14 strictly correlated electrons in a dome-shaped dot

In the continuous plane, 14 electrons have a density ρ ∝ (1 − r²/4)^(3/2) for r < 2. Pairs at distance d repel with w = 1/d − 1/√(d² + 16). V is the least mean repulsion of any plan, a joint distribution of the 14 positions with density ρ.

Bounds on V are rounded outwards (lower ones down, upper ones up), and percentages come from the printed numbers unless stated otherwise.

A first bound uses only ∫r²ρ = 14·(8/7) = 16. As Σ_{i<j} d² = 14Σ|r_i|² − |Σr_i|², the mean d² of the 91 pairs is at most (2/13)·16 ≈ 2.46, and since w is falling and convex in d², V is at least 91 times w at that d²: V ≥ 36.8.

Upper bounds. The mean number N(r) within r is 1, 2, … at r = 0.342, 0.489, 0.606, 0.710, 0.805, 0.896, 0.984, 1.07, 1.16, 1.26, 1.36, 1.47, 1.61. Cut ρ into 2800 thin annuli of equal weight, deal them into 200 equally likely configurations, optimize each one's angles and rotate it at random. Placing electrons at N(r) = t, 1 + t, 2 + t, … for 0 < t < 1 gives V ≤ 54.330, the zigzag t, 2 − t, 2 + t, 4 − t, 4 + t, … gives 54.187, and annealing the deal gives 54.141 (13 s).

Lower bounds. Suppose w ≥ g = u(r) + u(r′) + Σ_{l≤L} K_l(r, r′) cos lθ at all radii and mutual angles θ, where each kernel K_l is positive semidefinite. Summed over all pairs and self-pairs, its term is a sum of squared multipole moments, which average at least those of ρ (zero for l > 0). So V ≥ 13∫ρu + ½∬ρρK₀ − ½Σ∫ρK_l(r, r). A semidefinite program finds g in 20 radial splines, and interval arithmetic checks it everywhere, lowering it slightly where needed. Gaps to the best plan are relative to its repulsion:
L | unknowns | V ≥ | gap | time | g at r = r′ = 0.98
0 | 210 | 31.206 | 42% | 6 s | 0.286
1 | 420 | 44.900 | 17% | 6 s | 0.483 + 0.302 cos θ
2 | 630 | 50.352 | 7.0% | 6 s | 0.606 + 0.479 cos θ + 0.159 cos 2θ
3 | 840 | 52.651 | 2.8% | 8 s | 0.688 + 0.601 cos θ + 0.254 cos 2θ + 0.087 cos 3θ
4 | 1050 | 53.607 | 0.99% | 8 s | 0.743 + 0.687 cos θ + 0.323 cos 2θ + 0.141 cos 3θ + 0.047 cos 4θ
6 | 1470 | 54.066 | 0.14% | 12 s | 0.801 + 0.781 cos θ + 0.402 cos 2θ + 0.203 cos 3θ + 0.095 cos 4θ + 0.038 cos 5θ + 0.010 cos 6θ
8 | 1890 | 54.079 | 0.11% | 17 s | 0.808 + 0.792 cos θ + 0.411 cos 2θ + 0.212 cos 3θ + 0.102 cos 4θ + 0.043 cos 5θ + 0.014 cos 6θ + 0.003 cos 7θ
12 | 2730 | 54.080 | 0.11% | 31 s | 0.808 + 0.791 cos θ + 0.410 cos 2θ + 0.211 cos 3θ + 0.102 cos 4θ + 0.044 cos 5θ + 0.015 cos 6θ + 0.003 cos 7θ
Terms of g under 0.0005 in size are left out.

So 54.080 ≤ V ≤ 54.141. What follows is uncertified. In the best plan, multipole fluctuations account for 4% of the unrounded gap (l = 0), 10% (l = 1), 9% (l = 2), 4% (l = 3), 3% (l = 4), 3% (l = 5) and 2% (l = 7). The rest is any other l, w − g on the plan's pairs, and discretization.

The bound's derivative approximates the Kantorovich potential v = δV/δρ; a trap −v would balance the repulsion. The last three columns are averages over the best plan, for an electron at r and for the count within r:
r | N(r) | ρ | v − v(1.8) | outward force | distance to nearest neighbour | count's variance
0.15 | 0.20 | 2.8 | 7.81 | 1.3 | 0.62 | 0.2
0.26 | 0.58 | 2.7 | 7.63 | 2.3 | 0.62 | 0.2
0.49 | 2.01 | 2.5 | 6.94 | 3.8 | 0.61 | 0.5
0.65 | 3.41 | 2.4 | 6.25 | 4.7 | 0.64 | 0.2
0.79 | 4.84 | 2.2 | 5.53 | 5.5 | 0.67 | 0.4
0.92 | 6.27 | 1.9 | 4.77 | 6.0 | 0.67 | 0.2
1 | 7.18 | 1.8 | 4.28 | 6.4 | 0.68 | 0.3
1.2 | 9.41 | 1.4 | 3.02 | 6.1 | 0.75 | 1.2
1.3 | 10.45 | 1.2 | 2.41 | 5.8 | 0.76 | 0.4
1.5 | 12.23 | 0.81 | 1.32 | 5.0 | 0.83 | 1.0
1.7 | 13.43 | 0.41 | 0.403 | 4.2 | 0.93 | 0.4
1.8 | 13.78 | 0.23 | 0 | 3.8 | 1.0 | 0.2

How closely the rounded series for g follow w at r = r′ = 0.98 (rounded and not yet lowered, they can slightly exceed it):
θ | w | L = 1 | L = 2 | L = 4 | L = 12
15° | 3.659 | 0.775 | 1.206 | 1.810 | 2.138
30° | 1.723 | 0.745 | 1.100 | 1.476 | 1.591
45° | 1.088 | 0.697 | 0.945 | 1.082 | 1.087
60° | 0.778 | 0.634 | 0.766 | 0.761 | 0.775
75° | 0.599 | 0.561 | 0.592 | 0.565 | 0.599
90° | 0.485 | 0.483 | 0.447 | 0.467 | 0.485
105° | 0.410 | 0.405 | 0.344 | 0.409 | 0.409
120° | 0.359 | 0.332 | 0.287 | 0.356 | 0.359
150° | 0.302 | 0.221 | 0.271 | 0.286 | 0.303
180° | 0.286 | 0.181 | 0.286 | 0.285 | 0.286

Each program's dual is a relaxed pair distribution. In any plan 14 + 2⟨Σ_{i<j} cos lθ⟩ is a mean square, but these distributions need to keep it nonnegative only for l ≤ L:
l | L = 1 | L = 2 | L = 4 | L = 12 | plan
1 | 0.4 | 0.1 | 0.3 | 0.3 | 0.4
2 | −162 | 1.4 | 0.4 | 0.9 | 0.7
3 | 52 | −152 | 1.1 | 0.6 | 0.7
4 | 177 | 61 | 8 | 5 | 4
5 | −45 | 30 | −97 | 10 | 10
6 | −129 | 150 | 77 | 4 | 5